The curvature of the energy in N for hard-core bosons on a graph of six sites and nine bonds

The bonds ⟨ij⟩ are 1–2, 1–3, 2–3, 2–4, 2–5, 2–6, 3–4, 3–5, 3–6. N bosons, at most one to a site, have H = Σ [V nᵢnⱼ − t(bᵢ†bⱼ + bⱼ†bᵢ)]. With E(N) the lowest eigenvalue, is G = E(N + 1) + E(N − 1) − 2E(N) positive?
  (a) N = 3; t = 3 on 2–3 and 2 elsewhere; V = −1
  (b) N = 3; t = 1; V = −1 on 2–3 and 2 elsewhere
  (c) N = 3; t = 1; V = −4

Bounds are rounded outwards (lower ones down, upper ones up). Percentages come from the rounded numbers as printed.

(a) Take N = 2. No off-diagonal element is positive, so by Perron–Frobenius some ground state is nonnegative and has every symmetry. Up to the site permutations (1 4 5 6), (1 4) and (2 3), the amplitudes (with their weights) are ψ₁ on 110000 (8), ψ₂ on 100100 (6), ψ₃ on 011000 (1). The weight w counts the configurations that share an amplitude. H is symmetric for the squared norm Σ wψ², and ⟨H⟩ = Σ wψ(Hψ)/Σ wψ². On the amplitudes, H acts as
  (Hψ)₁ = −4ψ₁ − 6ψ₂ − 2ψ₃
  (Hψ)₂ = −8ψ₁
  (Hψ)₃ = −16ψ₁ − ψ₃
For any positive ψ, the lowest level is a weighted average of the entry-by-entry ratios Hψ/ψ, as the overlap of ψ with that nonnegative ground state shows. So the least ratio is a lower bound (Barta), while ⟨H⟩ is an upper bound. ψ = (24, 17, 37) gives Hψ = (−272, −192, −421), with ratios of about −11.33, −11.29, −11.38. The least gives E(2) ≥ −421/37 ≥ −11.3784, and ⟨H⟩ = (−52224 − 19584 − 15577)/(4608 + 1734 + 1369) ≤ −11.3325.

Take N = 3. The amplitudes (with their weights) are ψ₁ on 111000 (4), ψ₂ on 110100 (12), ψ₃ on 100110 (4). Now
  (Hψ)₁ = −3ψ₁ − 12ψ₂
  (Hψ)₂ = −4ψ₁ − 5ψ₂ − 4ψ₃
  (Hψ)₃ = −12ψ₂
ψ = (14, 12, 11) gives Hψ = (−186, −160, −144), with ratios of about −13.29, −13.33, −13.09. The least gives E(3) ≥ −40/3 ≥ −13.3334, and ⟨H⟩ = (−10416 − 23040 − 6336)/(784 + 1728 + 484) = −9948/749 ≤ −13.2817.

Take N = 4. The amplitudes (with their weights) are ψ₁ on 111100 (6), ψ₂ on 110110 (8), ψ₃ on 100111 (1). Now
  (Hψ)₁ = −5ψ₁ − 8ψ₂
  (Hψ)₂ = −6ψ₁ − 6ψ₂ − 2ψ₃
  (Hψ)₃ = −16ψ₂
ψ = (10, 11, 13) gives Hψ = (−138, −152, −176), with ratios of about −13.8, −13.82, −13.54. The least gives E(4) ≥ −152/11 ≥ −13.8182, and ⟨H⟩ = (−8280 − 13376 − 2288)/(600 + 968 + 169) ≤ −13.7846.

Hence G ≥ −13.8182 − 11.3784 − 2·(−13.2817) = 1.3668 and G ≤ −13.7846 − 11.3325 − 2·(−13.3334) = 1.5497, a range of 13% of the uncertified numerical value 1.447. So G > 0, and at any chemical potential μ strictly between −1.9033 and −0.5365, E − μN is lower at N = 3 than at 2 or 4.

(b) Take N = 2. Up to the site permutations (1 4 5 6), (1 4) and (2 3), the amplitudes (with their weights) are ψ₁ on 110000 (8), ψ₂ on 100100 (6), ψ₃ on 011000 (1). Now
  (Hψ)₁ = ψ₁ − 3ψ₂ − ψ₃
  (Hψ)₂ = −4ψ₁
  (Hψ)₃ = −8ψ₁ − ψ₃
ψ = (16, 15, 39) gives Hψ = (−68, −64, −167), with ratios of about −4.25, −4.27, −4.28. The least gives E(2) ≥ −167/39 ≥ −4.2821, and ⟨H⟩ = (−8704 − 5760 − 6513)/(2048 + 1350 + 1521) ≤ −4.2644.

Take N = 3. The amplitudes (with their weights) are ψ₁ on 111000 (4), ψ₂ on 110100 (12), ψ₃ on 100110 (4). Now
  (Hψ)₁ = 3ψ₁ − 6ψ₂
  (Hψ)₂ = −2ψ₁ + 3ψ₂ − 2ψ₃
  (Hψ)₃ = −6ψ₂
ψ = (1, 1, 2) gives Hψ = (−3, −3, −6), and the ratios are all equal, so E(3) = −3.

Take N = 4. The amplitudes (with their weights) are ψ₁ on 111100 (6), ψ₂ on 110110 (8), ψ₃ on 100111 (1). Now
  (Hψ)₁ = 7ψ₁ − 4ψ₂
  (Hψ)₂ = −3ψ₁ + 5ψ₂ − ψ₃
  (Hψ)₃ = −8ψ₂
ψ = (1, 2, 10) gives Hψ = (−1, −3, −16), with ratios −1, −1.5, −1.6. The least gives E(4) ≥ −8/5 = −1.6, and ⟨H⟩ = (−6 − 48 − 160)/(6 + 32 + 100) = −107/69 ≤ −1.5507.

Hence G ≥ −1.6 − 4.2821 − 2·(−3) = 0.1179 and G ≤ −1.5507 − 4.2644 − 2·(−3) = 0.1849, a range of 37% of the numerical value 0.182. So G > 0, and at any chemical potential μ strictly between 1.2821 and 1.4, E − μN is lower at N = 3 than at 2 or 4.

(c) Take N = 2. Up to the site permutations (1 4 5 6), (1 4) and (2 3), the amplitudes (with their weights) are ψ₁ on 110000 (8), ψ₂ on 100100 (6), ψ₃ on 011000 (1). Now
  (Hψ)₁ = −5ψ₁ − 3ψ₂ − ψ₃
  (Hψ)₂ = −4ψ₁
  (Hψ)₃ = −8ψ₁ − 4ψ₃
ψ = (20, 10, 37) gives Hψ = (−167, −80, −308), with ratios of about −8.35, −8, −8.32. The least gives E(2) ≥ −8.35, and ⟨H⟩ = (−26720 − 4800 − 11396)/(3200 + 600 + 1369) ≤ −8.3025.

Take N = 3. The amplitudes (with their weights) are ψ₁ on 111000 (4), ψ₂ on 110100 (12), ψ₃ on 100110 (4). Now
  (Hψ)₁ = −12ψ₁ − 6ψ₂
  (Hψ)₂ = −2ψ₁ − 9ψ₂ − 2ψ₃
  (Hψ)₃ = −6ψ₂
ψ = (21, 9, 4) gives Hψ = (−306, −131, −54), with ratios of about −14.57, −14.56, −13.5. The least gives E(3) ≥ −102/7 ≥ −14.5715, and ⟨H⟩ = (−25704 − 14148 − 864)/(1764 + 972 + 64) ≤ −14.5414.

Take N = 4. The amplitudes (with their weights) are ψ₁ on 111100 (6), ψ₂ on 110110 (8), ψ₃ on 100111 (1). Now
  (Hψ)₁ = −20ψ₁ − 4ψ₂
  (Hψ)₂ = −3ψ₁ − 13ψ₂ − ψ₃
  (Hψ)₃ = −8ψ₂
ψ = (35, 13, 5) gives Hψ = (−752, −279, −104), with ratios of about −21.49, −21.46, −20.8. The least gives E(4) ≥ −752/35 ≥ −21.4858, and ⟨H⟩ = (−157920 − 29016 − 520)/(7350 + 1352 + 25) ≤ −21.4800.

Hence G ≥ −21.4858 − 8.35 − 2·(−14.5414) = −0.753 and G ≤ −21.48 − 8.3025 − 2·(−14.5715) = −0.6395, a range of 16% of the numerical value −0.697. So G < 0, and N = 3 minimizes E − μN at no chemical potential μ.